Josephson array at offset charge 1/2 on the strained honeycomb lattice: moment bootstrap

On the infinite strained honeycomb lattice (zigzag chains, joined by vertical bonds), each site has a phase θ and an integer charge n = −i∂/∂θ. A site has 2 zigzag bonds and 1 vertical bond. With ν = n − 1/2 and θ_ij = θ_i − θ_j,
H = ½ Σ ν_i² − 0.2 Σ_zigzag cos θ_ij − 0.1 Σ_vertical cos θ_ij.
Bound the ground-state energy per site, e.

Bounds and proved ranges are rounded outwards (lower ends down, upper ends up). Gaps come from the rounded bounds.

A first lower bound is an uncertainty relation. Let C + iS = 0.2 Σ_zigzag exp i(θ − θ_j) + 0.1 exp i(θ − θ_vertical) around a site, so that C² + S² ≤ 1/4. For A = ν − i(3/4)S, A†A ≥ 0 reads ν² ≥ ¾C − (9/16)S². A site's energy is at least ½ν² − ½C ≥ (9/32)C² − (1/8)C − 9/128, so e ≥ −97/1152. Using instead ν² ≥ 1/4 and C ≤ 1/2 gives −1/8.

Trial states give the upper bounds 0.0457 from a mean-field product with ⟨n⟩ = 0.50 and |⟨exp iθ⟩| = 0.62; 0.0385 from a product of clusters of 4 sites.

The bootstrap works with the moments of a large periodic lattice's ground state, which stays a ground state when averaged over the space group, complex conjugation, the global phase and (θ, ν) → (−θ, −ν). Let 1 be a neighbour of site 0 across a zigzag bond and 2 be a neighbour across a vertical bond, with a prime for another such neighbour, and average over the choices. Products are Weyl-ordered. Then
e = ½⟨ν²⟩ − 0.2⟨cos(θ₀ − θ₁)⟩ − 0.05⟨cos(θ₀ − θ₂)⟩.
Minimizing this under constraints that the ground state obeys gives a lower bound. For any operators O, the matrix ⟨O†O′⟩ is positive (positivity), and ⟨[H, O]⟩ = 0 (stationarity). As no O can lower the energy, the matrix G(O, O′) = ½⟨O†[H, O′] + O′†[H, O]⟩ is positive too (stability). For example,
⟨[H, ν₀ exp i(θ₀ − θ₁)]⟩ = −0.1 − 0.1⟨cos(θ₁ − θ₁′)⟩ − 0.05⟨cos(θ₁ − θ₂)⟩ − ⟨ν₀ν₁ cos(θ₀ − θ₁)⟩ + ⟨ν₀² cos(θ₀ − θ₁)⟩ + 0.1⟨cos(2θ₀ − 2θ₁)⟩ + 0.1⟨cos(2θ₀ − θ₁ − θ₁′)⟩ + 0.05⟨cos(2θ₀ − θ₁ − θ₂)⟩ = 0
⟨[H, ν₀ exp i(θ₀ − θ₂)]⟩ = −0.05 − 0.2⟨cos(θ₁ − θ₂)⟩ − ⟨ν₀ν₂ cos(θ₀ − θ₂)⟩ + ⟨ν₀² cos(θ₀ − θ₂)⟩ + 0.05⟨cos(2θ₀ − 2θ₂)⟩ + 0.2⟨cos(2θ₀ − θ₁ − θ₂)⟩ = 0
G(ν, ν) = 0.2⟨cos(θ₀ − θ₁)⟩ + 0.05⟨cos(θ₀ − θ₂)⟩
G(exp(iθ), exp(iθ)) = 1/2
G(ν exp(iθ), ν exp(iθ)) = 1/8 + (3/2)⟨ν²⟩ + 0.2⟨cos(θ₀ − θ₁)⟩ + 0.05⟨cos(θ₀ − θ₂)⟩
G(exp(iθ), ν exp(iθ)) = 1/4 + ⟨ν²⟩

The first rung is positivity for the operators 1, ν₀, and ν_j and exp ±iθ_0j for the 3 neighbours j of site 0. Later rungs add stationarity and stability, which grow with the moments in use, and these groups of operators (not counting any that the first rung has):
phases (19 operators): exp iθ within three steps
far (51 operators): ν and exp iθ_ij on bonds with an end within two steps
two-step (18 operators): exp iθ_ik for two-step paths ijk that contain site 0
doubles (24 operators): exp 2iθ_ij on bonds at site 0, and exp ±i(θ_ji + θ_jk) for paths ijk that contain site 0
kicks (20 operators): exp iθ_i times 1, ν_i, ν_j or exp iθ_ij on the same bonds
currents (12 operators): ν_i exp ±iθ_ij there
integers: ⟨O†N(N − 1)O′⟩ is positive for phase factors O, as N = n₀ or n₀ + n_j is a whole number
Each dual certificate is checked in interval arithmetic. Its residual is controlled by a priori bounds from ⟨ν²⟩ ≤ 0.76, which holds because e is at most the energy of n = 0.

Each row keeps the earlier constraints. Where there was a choice, the first column shows the gap that each candidate would leave, and the best was taken. Gaps to 0.0385 are relative to the best trial state's gain over the state n = 0, which is 1/8 − 0.0385 = 0.0865.
gap if added | added | moments | largest matrix | e ≥ | gap | seconds (other candidates excluded)
– | first rung | 13 | 11 | −0.0653 | 120% | 0.01
phases 120%, far 112%, two-step 105%, doubles 96%, kicks 87%, currents 87%, integers 83%, stationarity 120%, stability 120% | integers | 57 | 11 | −0.0334 | 83% | 0.02
phases 83%, far 75%, two-step 72%, doubles 63%, kicks 41%, currents 37%, stationarity 81%, stability 83% | currents | 64 | 23 | 0.0062 | 37% | 0.02
phases 33%, far 29%, two-step 26%, doubles 33%, kicks 33%, stationarity 37%, stability 36% | two-step | 168 | 41 | 0.0163 | 26% | 0.05
phases 26%, far 23%, doubles 25%, kicks 26%, stationarity 26%, stability 26% | far | 353 | 92 | 0.0182 | 23% | 0.2
phases 23%, doubles 22%, kicks 23%, stationarity 23%, stability 23% | doubles | 576 | 116 | 0.0195 | 22% | 0.4
phases 22%, kicks 22%, stationarity 21%, stability 21% | stationarity | 576 | 116 | 0.0205 | 21% | 0.5
phases 21%, kicks 21%, stability 20% | stability | 810 | 116 | 0.0209 | 20% | 2
phases 20%, kicks 20% | kicks | 810 | 116 | 0.0209 | 20% | 1
– | phases | 954 | 116 | 0.0210 | 20% | 1
The last rung has 121 stationarity equations. Its gap is 75% without integers, 23% without currents, 22% without far, 21% without doubles, 21% without two-step, 21% without stability, 21% without stationarity and still 20% without kicks or without phases.

Some optimal moments of the first and last rungs follow. They are uncertified, and quantities at an optimum use their unrounded values. Extremizing a moment on the last rung, with the energy held below the best trial state's, proves a range for it. A dash marks a first-rung moment that isn't in e.
moment | first rung | last rung | proved range
⟨ν²⟩ | 0.088 | 0.274 | 0.257 to 0.331
⟨cos(θ₀ − θ₁)⟩ | 0.44 | 0.47 | 0.34 to 0.53
⟨cos(θ₀ − θ₂)⟩ | 0.43 | 0.42 | −0.01 to 0.53
⟨ν₀ν₁⟩ | – | −0.07 | −0.17 to 0.07
⟨cos(2θ₀ − 2θ₁)⟩ | – | 0.03 | −0.04 to 0.11
At the last optimum, G(exp(iθ), ν exp(iθ))² ≤ G(exp(iθ), exp(iθ)) G(ν exp(iθ), ν exp(iθ)) reads 0.524² ≤ 0.500 × 0.651. In all, 0.0210 ≤ e ≤ 0.0385.

With integers, currents, two-step, far and doubles added, at other Josephson couplings:
factor | e ≥ | trial state's e | ⟨ν²⟩
1/4 | 0.1013 | 0.1067 | 0.249 to 0.272
1/2 | 0.075 | 0.087 | 0.249 to 0.302
2 | −0.111 | −0.078 | 0.25 to 0.52
4 | −0.418 | −0.362 | 0.29 to 0.83